Solvable potentials from below for a quadratic-plus-cubic potential on the line

(a) A particle on the line has H = −d²/dx² + V with V = 4|x|³ + x² (ħ²/2m = 1). E₀ < E₁ < … are its levels among odd states. Bound the first levels from below, each by its own solvable potential, and enclose the spacing E₁ − E₀.
(b) As in (a), with V = 4|x|³ + 9x².

Bounds are rounded outwards (lower ones down, upper ones up). Percentages and bounds on E₁ − E₀ come from the rounded numbers as printed.

(a) Writing ψ = xf(|x|) makes f a radial function in 3 dimensions, with ∇²f = f″ + 2f′/x and weight x². Below, x stands for |x|.

By the min–max principle, V ≥ V₀ + C everywhere puts each level at least C above the matching level of V₀. The best V₀ can differ for each n.

Level n = 0. The harmonic potential V₀ = 25x²/4 has levels eₙ = (5/2)(4n + 3). Since
  V − V₀ + 11/8 = 4x³ − 21x²/4 + 11/8 = (x − 7/8)²(4x + 7/4) + 9/256 ≥ 0
min–max gives E₀ ≥ 15/2 − 11/8 = 49/8.

Level n = 1. The harmonic potential V₀ = 64x²/9 has levels eₙ = (8/3)(4n + 3). Since
  V − V₀ + 17/8 = 4x³ − 55x²/9 + 17/8 = (x − 1)²(4x + 1) + (8/9)(x − 9/8)² ≥ 0
min–max gives E₁ ≥ 56/3 − 17/8 = 397/24.

Level n = 2. The harmonic potential V₀ = 9x² has levels eₙ = 3(4n + 3). Since
  V − V₀ + 19/4 = 4x³ − 8x² + 19/4 = (x − 4/3)²(4x + 8/3) + 1/108 ≥ 0
min–max gives E₂ ≥ 33 − 19/4 = 113/4.

Upper bounds. The eigenvalues of H on any two-dimensional subspace, its Ritz values, lie above E₀ and E₁ in turn. Take φ = x² e^(−5x) and the orthogonal χ = (x − 7/10)φ. Matrix elements are taken as (g, Hh) = ∫(g′h′ + Vgh). Averaging over the normalized φ², ⟨xⁿ⁺¹⟩/⟨xⁿ⟩ = (n + 7)/10, so ⟨1/x²⟩ = 10/3, ⟨1/x⟩ = 5/3, ⟨x⟩ = 7/10, ⟨x²⟩ = 14/25, ⟨x³⟩ = 63/125, ⟨x⁴⟩ = 63/125 and ⟨x⁵⟩ = 693/1250. Then
  (φ, Hφ) = ⟨4x³ + x² + 25 − 20/x + 4/x²⟩ = 252/125 + 14/25 + 25 − 100/3 + 40/3 = 947/125
  (φ, Hχ) = ⟨4x⁴ − 9x³/5 − 7x²/10 + 25x − 85/2 + 20/x − 14/(5x²)⟩ = 252/125 − 567/625 − 49/125 + 35/2 − 85/2 + 100/3 − 28/3 = −177/625
  (χ, Hχ) = ⟨4x⁵ − 23x⁴/5 + 14x³/25 + 2549x²/100 − 65x + 225/4 − 91/(5x) + 49/(25x²)⟩ = 1386/625 − 1449/625 + 882/3125 + 17843/1250 − 91/2 + 225/4 − 91/3 + 98/15 = 17573/12500
  ‖χ‖² = ⟨x² − 7x/5 + 49/100⟩ = 14/25 − 49/50 + 49/100 = 7/100
The Ritz values solve (E − 947/125)(E − 17573/875) = 125316/109375, so E₀ ≤ 12101/875 − √((5472/875)² + 125316/109375) < 7.5 and E₁ ≤ 12101/875 + √((5472/875)² + 125316/109375) < 20.2.

So 6.1 ≤ E₀ ≤ 7.5 and 16.5 ≤ E₁ ≤ 20.2, which gives 9.0 ≤ E₁ − E₀ ≤ 14.1. Numerically (not certified) the levels are 6.61, 17.78 and 30.23, so the lower bounds 6.1, 16.5 and 28.2 miss by 4.6%, 11% and 18% of the first spacing.

(b) Level n = 0. The harmonic potential V₀ = 324x²/25 has levels eₙ = (18/5)(4n + 3). Since
  V − V₀ + 16/27 = 4x³ − 99x²/25 + 16/27 = (x − 2/3)²(4x + 4/3) + x²/25 ≥ 0
min–max gives E₀ ≥ 54/5 − 16/27 = 1378/135.

Level n = 1. The harmonic potential V₀ = 225x²/16 has levels eₙ = (15/4)(4n + 3). Since
  V − V₀ + 5/4 = 4x³ − 81x²/16 + 5/4 = (x − 5/6)²(4x + 79/51) + (15/272)(x − 16/9)² ≥ 0
min–max gives E₁ ≥ 105/4 − 5/4 = 25.

Level n = 2. The harmonic potential V₀ = 16x² has levels eₙ = 4(4n + 3). Since
  V − V₀ + 16/5 = 4x³ − 7x² + 16/5 = (x − 7/6)²(4x + 7/3) + 13/540 ≥ 0
min–max gives E₂ ≥ 44 − 16/5 = 204/5.

Upper bounds. Take φ = x² e^(−5x) and the orthogonal χ = (x − 7/10)φ. Averaging over the normalized φ², ⟨xⁿ⁺¹⟩/⟨xⁿ⟩ = (n + 7)/10, so ⟨1/x²⟩ = 10/3, ⟨1/x⟩ = 5/3, ⟨x⟩ = 7/10, ⟨x²⟩ = 14/25, ⟨x³⟩ = 63/125, ⟨x⁴⟩ = 63/125 and ⟨x⁵⟩ = 693/1250. Then
  (φ, Hφ) = ⟨4x³ + 9x² + 25 − 20/x + 4/x²⟩ = 252/125 + 126/25 + 25 − 100/3 + 40/3 = 1507/125
  (φ, Hχ) = ⟨4x⁴ + 31x³/5 − 63x²/10 + 25x − 85/2 + 20/x − 14/(5x²)⟩ = 252/125 + 1953/625 − 441/125 + 35/2 − 85/2 + 100/3 − 28/3 = 383/625
  (χ, Hχ) = ⟨4x⁵ + 17x⁴/5 − 266x³/25 + 2941x²/100 − 65x + 225/4 − 91/(5x) + 49/(25x²)⟩ = 1386/625 + 1071/625 − 16758/3125 + 20587/1250 − 91/2 + 225/4 − 91/3 + 98/15 = 24853/12500
  ‖χ‖² = ⟨x² − 7x/5 + 49/100⟩ = 14/25 − 49/50 + 49/100 = 7/100
The Ritz values solve (E − 1507/125)(E − 24853/875) = 586756/109375, so E₀ ≤ 17701/875 − √((7152/875)² + 586756/109375) < 11.8 and E₁ ≤ 17701/875 + √((7152/875)² + 586756/109375) < 28.8.

So 10.2 ≤ E₀ ≤ 11.8 and 25.0 ≤ E₁ ≤ 28.8, which gives 13.2 ≤ E₁ − E₀ ≤ 18.6. Numerically (not certified) the levels are 10.46, 25.83 and 42.12, so the lower bounds 10.2, 25.0 and 40.8 miss by 1.7%, 5.4% and 8.6% of the first spacing.